Seven strictly correlated dipoles in a row of four Gaussian dots

On a continuous line, the density ρ is a sum of normalized peaks, with weights 2 for exp(−2x²), 2 for exp(−0.5(x − 2)²), 2 for exp(−0.25(x − 5)²) and 1 for exp(−0.25(x − 8)²). Pairs at distance d repel with w = 1/d³. V is the least mean repulsion of any plan, a joint distribution of the seven positions with density ρ.

Bounds on the repulsion are rounded outwards (lower ones down, upper ones up). Gaps come from the printed numbers.

Let N(x) be the mean number to the left of x. For falling, convex w, Seidl's plan is optimal (Colombo, De Pascale and Di Marino): draw t uniformly from (0, 1), and put the dipoles where N(x) = t, t + 1, t + 2, t + 3, t + 4, t + 5 and t + 6. It keeps the count in every interval as steady as whole numbers allow. Here the dipoles' territories meet at x = −0.03, 0.66, 1.96, 3.24, 4.98 and 6.81.

To bound its energy, cut t into K equal slices. Since w is convex, a pair's mean repulsion in a slice is at least w at its mean distance (Jensen), and at most the chord of w there, drawn across all distances that the positions' ranges allow (w at the least, if they are unbounded). For K = 5, with the chords from unrounded positions:
t | ranges of the positions | mean positions | repulsion ≥ | ≤
0 to 0.2 | −∞ to −0.65, −0.03 to 0.09, 0.66 to 0.90, 1.96 to 2.19, 3.24 to 3.58, 4.98 to 5.31, 6.81 to 7.28 | −0.8902, 0.0317, 0.7750, 2.0768, 3.4065, 5.1421, 7.0434 | 5.48 | 9.78
0.2 to 0.4 | −0.65 to −0.43, 0.09 to 0.21, 0.90 to 1.18, 2.19 to 2.43, 3.58 to 3.93, 5.31 to 5.65, 7.28 to 7.81 | −0.535, 0.150, 1.035, 2.310, 3.754, 5.476, 7.542 | 6.25 | 8.41
0.4 to 0.6 | −0.43 to −0.28, 0.21 to 0.34, 1.18 to 1.46, 2.43 to 2.67, 3.93 to 4.29, 5.65 to 6.00, 7.81 to 8.42 | −0.3537, 0.2736, 1.3226, 2.5495, 4.1146, 5.8220, 8.1049 | 6.49 | 8.47
0.6 to 0.8 | −0.28 to −0.15, 0.34 to 0.49, 1.46 to 1.72, 2.67 to 2.94, 4.29 to 4.64, 6.00 to 6.39, 8.42 to 9.21 | −0.21184, 0.41040, 1.59383, 2.80620, 4.46837, 6.19112, 8.78516 | 6.19 | 8.03
0.8 to 1 | −0.15 to −0.03, 0.49 to 0.66, 1.72 to 1.96, 2.94 to 3.24, 4.64 to 4.98, 6.39 to 6.81, 9.21 to ∞ | −0.0867, 0.5716, 1.8417, 3.0894, 4.8093, 6.5951, 9.9857 | 5.25 | 6.89

Averaging over the slices, with the last upper bound standing for V in gap/V:
K | V ≥ | V ≤ | gap/V | time
1 | 5.31 | no bound | – | 0.02 s
2 | 5.67 | 35.69 | 499% | 0.03 s
5 | 5.932 | 8.316 | 40% | 0.07 s
20 | 6.004 | 6.144 | 2.3% | 0.3 s
100 | 6.0099 | 6.0165 | 0.11% | 2 s
500 | 6.01030 | 6.01069 | 0.0065% | 7 s

The dual certificate is the Kantorovich potential u, whose slope at x is the leftward force from the other dipoles when one is at x. With u(−∞) = 0, uncertified and from unrounded positions:
x | ρ | N(x) | the others | u′ | u
−1 | 0.22 | 0.048 | 0.0, 0.7, 2.0, 3.3, 5.1, 6.9 | 3.38 | 1.32
0 | 1.7 | 1.046 | −1.0, 0.7, 2.0, 3.3, 5.1, 6.9 | 9.00 | 14.61
1 | 0.71 | 2.276 | −0.6, 0.1, 2.3, 3.7, 5.4, 7.5 | −4.71 | 3.65
2 | 0.86 | 3.034 | −1.1, 0.0, 0.7, 3.3, 5.0, 6.9 | −0.16 | 2.45
3 | 0.69 | 3.840 | −0.1, 0.5, 1.8, 4.7, 6.5, 9.4 | −1.05 | 1.67
4 | 0.55 | 4.436 | −0.4, 0.2, 1.2, 2.5, 5.7, 7.9 | −0.26 | 1.03
5 | 0.60 | 5.014 | −1.2, 0.0, 0.7, 2.0, 3.3, 6.8 | −0.12 | 0.90
6 | 0.54 | 5.599 | −0.3, 0.3, 1.5, 2.7, 4.3, 8.4 | −0.30 | 0.68
7 | 0.43 | 6.082 | −0.9, 0.0, 0.8, 2.1, 3.4, 5.1 | −0.26 | 0.39
8 | 0.34 | 6.466 | −0.4, 0.3, 1.3, 2.5, 4.1, 5.8 | −0.14 | 0.19
9 | 0.23 | 6.756 | −0.2, 0.5, 1.7, 2.9, 4.6, 6.3 | −0.07 | 0.09
10 | 0.10 | 6.921 | −0.1, 0.6, 1.9, 3.1, 4.8, 6.6 | −0.03 | 0.04
11 | 0.030 | 6.983 | 0.0, 0.6, 1.9, 3.2, 4.9, 6.8 | −0.01 | 0.02

Moving the peaks, with their shapes fixed (K = 200):
centres | V ≥ | V ≤
0, 1, 2.5, 4 | 24.4341 | 24.4388
0, 1.5, 3.75, 6 | 10.9124 | 10.9153
0, 3, 7.5, 12 | 3.2809 | 3.2824
0, 4, 10, 16 | 2.8387 | 2.8403